Rotating before bounding: the Majorana–Hubbard model on a graph of six sites and six bonds

The γᵢ are Hermitian, with γᵢγⱼ + γⱼγᵢ = 2δᵢⱼ, and act on 8 states, of both fermion parities. A string is a Hermitian product such as iγ₁γ₂, and squares to 1. Enclose the lowest eigenvalue E₀ of
  (a) H = −iγ₁γ₂ − iγ₂γ₃ + iγ₂γ₄ + iγ₂γ₅ − iγ₄γ₆ − iγ₅γ₆ − γ₂γ₄γ₅γ₆
  (b) H = −2iγ₁γ₂ − 2iγ₂γ₃ − 2iγ₂γ₄ − 2iγ₂γ₅ + 3iγ₄γ₆ + 3iγ₅γ₆ + 2γ₂γ₄γ₅γ₆
  (c) H = 3iγ₁γ₂ + 3iγ₂γ₃ + 3iγ₂γ₄ + 3iγ₂γ₅ + 3iγ₄γ₆ + 3iγ₅γ₆ − γ₂γ₄γ₅γ₆

Bounds, including intermediate ones, are rounded outwards (lower ones down, upper ones up). Percentages come from the rounded numbers as printed.

(a) A sum Σ aP of mutually anticommuting strings squares to Σ a², so it is at least −√(Σ a²). Splitting the terms into such groups,
  −iγ₁γ₂ − iγ₂γ₃ + iγ₂γ₄ + iγ₂γ₅ ≥ −√(1 + 1 + 1 + 1) = −2
  −iγ₄γ₆ − iγ₅γ₆ ≥ −√(1 + 1) = −√2
  −γ₂γ₄γ₅γ₆ ≥ −1
and E₀ ≥ −3 − √2 ≥ −4.4143.

A unitary U = exp(iθG/2) keeps the spectrum but changes this bound, so G and θ can be chosen to improve it. A string P that anticommutes with G becomes U†PU = cP + i·sPG, where c = cos θ and s = sin θ. G = iγ₂γ₆ with c = 0.6, s = −0.8 sends
  −iγ₁γ₂ → −(3i/5)γ₁γ₂ − (4i/5)γ₁γ₆, −iγ₂γ₃ → −(3i/5)γ₂γ₃ + (4i/5)γ₃γ₆, iγ₂γ₄ → (3i/5)γ₂γ₄ − (4i/5)γ₄γ₆, iγ₂γ₅ → (3i/5)γ₂γ₅ − (4i/5)γ₅γ₆, −iγ₄γ₆ → −(3i/5)γ₄γ₆ − (4i/5)γ₂γ₄, −iγ₅γ₆ → −(3i/5)γ₅γ₆ − (4i/5)γ₂γ₅
and gives H′ = −(3i/5)γ₁γ₂ − (4i/5)γ₁γ₆ − (3i/5)γ₂γ₃ + (4i/5)γ₃γ₆ − (i/5)γ₂γ₄ − (7i/5)γ₄γ₆ − (i/5)γ₂γ₅ − (7i/5)γ₅γ₆ − γ₂γ₄γ₅γ₆.

Grouping again,
  −(3i/5)γ₁γ₂ − (3i/5)γ₂γ₃ − γ₂γ₄γ₅γ₆ ≥ −1.312
  −(i/5)γ₂γ₄ − (i/5)γ₂γ₅ ≥ −0.283
  −(4i/5)γ₁γ₆ + (4i/5)γ₃γ₆ − (7i/5)γ₄γ₆ − (7i/5)γ₅γ₆ ≥ −2.281
so E₀ ≥ −3.876.

For an upper bound, use the original H and start from the uniform mixture with iγ₁γ₂ = iγ₅γ₆ = 1. Apply U in turn for
  G = iγ₁γ₄, c₁ = 3/5, s₁ = 4/5
  G = iγ₁γ₃, c₂ = 21/29, s₂ = −20/29
  G = iγ₁γ₅, c₃ = 40/41, s₃ = 9/41
Only products of the fixed strings have nonzero means in the starting state, so ⟨iγ₁γ₂⟩ = c₁c₂c₃ = 504/1189, ⟨iγ₂γ₃⟩ = −c₁s₂ = 12/29, ⟨iγ₂γ₄⟩ = −s₁ = −4/5, ⟨iγ₂γ₅⟩ = −c₁c₂s₃ = −567/5945, ⟨iγ₄γ₆⟩ = 0, ⟨iγ₅γ₆⟩ = c₃ = 40/41, ⟨γ₂γ₄γ₅γ₆⟩ = s₁c₃ = 32/41. This gives ⟨H⟩ = −504/1189 − 12/29 − 4/5 − 567/5945 − 40/41 − 32/41 ≤ −3.4891.

Hence −3.876 ≤ E₀ ≤ −3.4891, a gap of 11% of the trial energy's depth below the spectrum's mean (at 0). Numerically (uncertified) E₀ ≈ −3.5576, so the lower bound has 82% of the slack.

(b) Grouping the terms,
  −2iγ₁γ₂ − 2iγ₂γ₃ − 2iγ₂γ₄ − 2iγ₂γ₅ ≥ −√(4 + 4 + 4 + 4) = −4
  3iγ₄γ₆ + 3iγ₅γ₆ ≥ −√(9 + 9) = −3√2
  2γ₂γ₄γ₅γ₆ ≥ −2
and E₀ ≥ −6 − 3√2 ≥ −10.2427.

G = iγ₂γ₆ with c = 0.6, s = 0.8 sends
  −2iγ₁γ₂ → −(6i/5)γ₁γ₂ + (8i/5)γ₁γ₆, −2iγ₂γ₃ → −(6i/5)γ₂γ₃ − (8i/5)γ₃γ₆, −2iγ₂γ₄ → −(6i/5)γ₂γ₄ − (8i/5)γ₄γ₆, −2iγ₂γ₅ → −(6i/5)γ₂γ₅ − (8i/5)γ₅γ₆, 3iγ₄γ₆ → (9i/5)γ₄γ₆ − (12i/5)γ₂γ₄, 3iγ₅γ₆ → (9i/5)γ₅γ₆ − (12i/5)γ₂γ₅
and gives H′ = −(6i/5)γ₁γ₂ + (8i/5)γ₁γ₆ − (6i/5)γ₂γ₃ − (8i/5)γ₃γ₆ − (18i/5)γ₂γ₄ + (i/5)γ₄γ₆ − (18i/5)γ₂γ₅ + (i/5)γ₅γ₆ + 2γ₂γ₄γ₅γ₆.

Grouping again,
  −(6i/5)γ₁γ₂ − (6i/5)γ₂γ₃ − (18i/5)γ₂γ₄ − (18i/5)γ₂γ₅ ≥ −5.367
  (8i/5)γ₁γ₆ − (8i/5)γ₃γ₆ + 2γ₂γ₄γ₅γ₆ ≥ −3.02
  (i/5)γ₄γ₆ + (i/5)γ₅γ₆ ≥ −0.283
so E₀ ≥ −8.67.

For an upper bound, use the original H and start from the uniform mixture with iγ₁γ₂ = 1, iγ₄γ₆ = −1. Apply U in turn for
  G = iγ₁γ₅, c₁ = 3/5, s₁ = −4/5
  G = iγ₁γ₃, c₂ = 21/29, s₂ = −20/29
  G = iγ₄γ₅, c₃ = 24/25, s₃ = 7/25
  G = iγ₁γ₄, c₄ = 40/41, s₄ = −9/41
Then ⟨iγ₁γ₂⟩ = c₁c₂c₄ + s₁s₃s₄ = 70308/148625, ⟨iγ₂γ₃⟩ = −c₁s₂ = 12/29, ⟨iγ₂γ₄⟩ = s₁s₃c₄ − c₁c₂s₄ = −3661/29725, ⟨iγ₂γ₅⟩ = −s₁c₃ = 96/125, ⟨iγ₄γ₆⟩ = −c₃c₄ = −192/205, ⟨iγ₅γ₆⟩ = −s₃ = −7/25, ⟨γ₂γ₄γ₅γ₆⟩ = s₁c₄ − c₁c₂s₃s₄ = −112031/148625. This gives ⟨H⟩ = −2·(70308/148625) − 2·(12/29) − 2·(−3661/29725) − 2·(96/125) + 3·(−192/205) + 3·(−7/25) + 2·(−112031/148625) ≤ −8.2206.

Hence −8.67 ≤ E₀ ≤ −8.2206, a gap of 5.5% of the trial energy's depth below the spectrum's mean (at 0). Numerically E₀ ≈ −8.3364, so the lower bound has 74% of the slack.

(c) Grouping the terms,
  3iγ₁γ₂ + 3iγ₂γ₃ + 3iγ₂γ₄ + 3iγ₂γ₅ ≥ −√(9 + 9 + 9 + 9) = −6
  3iγ₄γ₆ + 3iγ₅γ₆ ≥ −√(9 + 9) = −3√2
  −γ₂γ₄γ₅γ₆ ≥ −1
and E₀ ≥ −7 − 3√2 ≥ −11.2427.

G = iγ₂γ₆ with c = 0.6, s = 0.8 sends
  3iγ₁γ₂ → (9i/5)γ₁γ₂ − (12i/5)γ₁γ₆, 3iγ₂γ₃ → (9i/5)γ₂γ₃ + (12i/5)γ₃γ₆, 3iγ₂γ₄ → (9i/5)γ₂γ₄ + (12i/5)γ₄γ₆, 3iγ₂γ₅ → (9i/5)γ₂γ₅ + (12i/5)γ₅γ₆, 3iγ₄γ₆ → (9i/5)γ₄γ₆ − (12i/5)γ₂γ₄, 3iγ₅γ₆ → (9i/5)γ₅γ₆ − (12i/5)γ₂γ₅
and gives H′ = (9i/5)γ₁γ₂ − (12i/5)γ₁γ₆ + (9i/5)γ₂γ₃ + (12i/5)γ₃γ₆ − (3i/5)γ₂γ₄ + (21i/5)γ₄γ₆ − (3i/5)γ₂γ₅ + (21i/5)γ₅γ₆ − γ₂γ₄γ₅γ₆.
G = γ₁γ₄γ₅γ₆ with c = 0.96, s = 0.28 sends
  (9i/5)γ₁γ₂ → (216i/125)γ₁γ₂ + 0.504γ₂γ₄γ₅γ₆, (12i/5)γ₃γ₆ → (288i/125)γ₃γ₆ − 0.672γ₁γ₃γ₄γ₅, −(3i/5)γ₂γ₄ → −(72i/125)γ₂γ₄ + 0.168γ₁γ₂γ₅γ₆, −(3i/5)γ₂γ₅ → −(72i/125)γ₂γ₅ − 0.168γ₁γ₂γ₄γ₆, −γ₂γ₄γ₅γ₆ → −0.96γ₂γ₄γ₅γ₆ + (7i/25)γ₁γ₂
and gives H″ = (251i/125)γ₁γ₂ − 0.456γ₂γ₄γ₅γ₆ − (12i/5)γ₁γ₆ + (9i/5)γ₂γ₃ + (288i/125)γ₃γ₆ − 0.672γ₁γ₃γ₄γ₅ − (72i/125)γ₂γ₄ + 0.168γ₁γ₂γ₅γ₆ + (21i/5)γ₄γ₆ − (72i/125)γ₂γ₅ − 0.168γ₁γ₂γ₄γ₆ + (21i/5)γ₅γ₆.

Grouping again,
  (251i/125)γ₁γ₂ + (9i/5)γ₂γ₃ − (72i/125)γ₂γ₄ − (72i/125)γ₂γ₅ ≥ −2.818
  −0.672γ₁γ₃γ₄γ₅ − (12i/5)γ₁γ₆ + (288i/125)γ₃γ₆ + (21i/5)γ₄γ₆ + (21i/5)γ₅γ₆ ≥ −6.842
  −0.168γ₁γ₂γ₄γ₆ + 0.168γ₁γ₂γ₅γ₆ − 0.456γ₂γ₄γ₅γ₆ ≥ −0.515
so E₀ ≥ −10.175.

For an upper bound, use the original H and start from the uniform mixture with iγ₁γ₂ = iγ₅γ₆ = −1. Apply U in turn for
  G = iγ₄γ₅, c₁ = 21/29, s₁ = −20/29
  G = iγ₁γ₃, c₂ = 21/29, s₂ = −20/29
  G = iγ₂γ₆, c₃ = 15/17, s₃ = 8/17
Then ⟨iγ₁γ₂⟩ = −c₂c₃ = −315/493, ⟨iγ₂γ₃⟩ = s₂c₃ = −300/493, ⟨iγ₂γ₄⟩ = s₁s₃ = −160/493, ⟨iγ₂γ₅⟩ = −c₁s₃ = −168/493, ⟨iγ₄γ₆⟩ = s₁c₃ = −300/493, ⟨iγ₅γ₆⟩ = −c₁c₃ = −315/493, ⟨γ₂γ₄γ₅γ₆⟩ = 0. This gives ⟨H⟩ = 3·(−315/493) + 3·(−300/493) + 3·(−160/493) + 3·(−168/493) + 3·(−300/493) + 3·(−315/493) = −4674/493 ≤ −9.4807.

Hence −10.175 ≤ E₀ ≤ −9.4807, a gap of 7.3% of the trial energy's depth below the spectrum's mean (at 0). Numerically E₀ ≈ −9.6409, so the lower bound has 77% of the slack.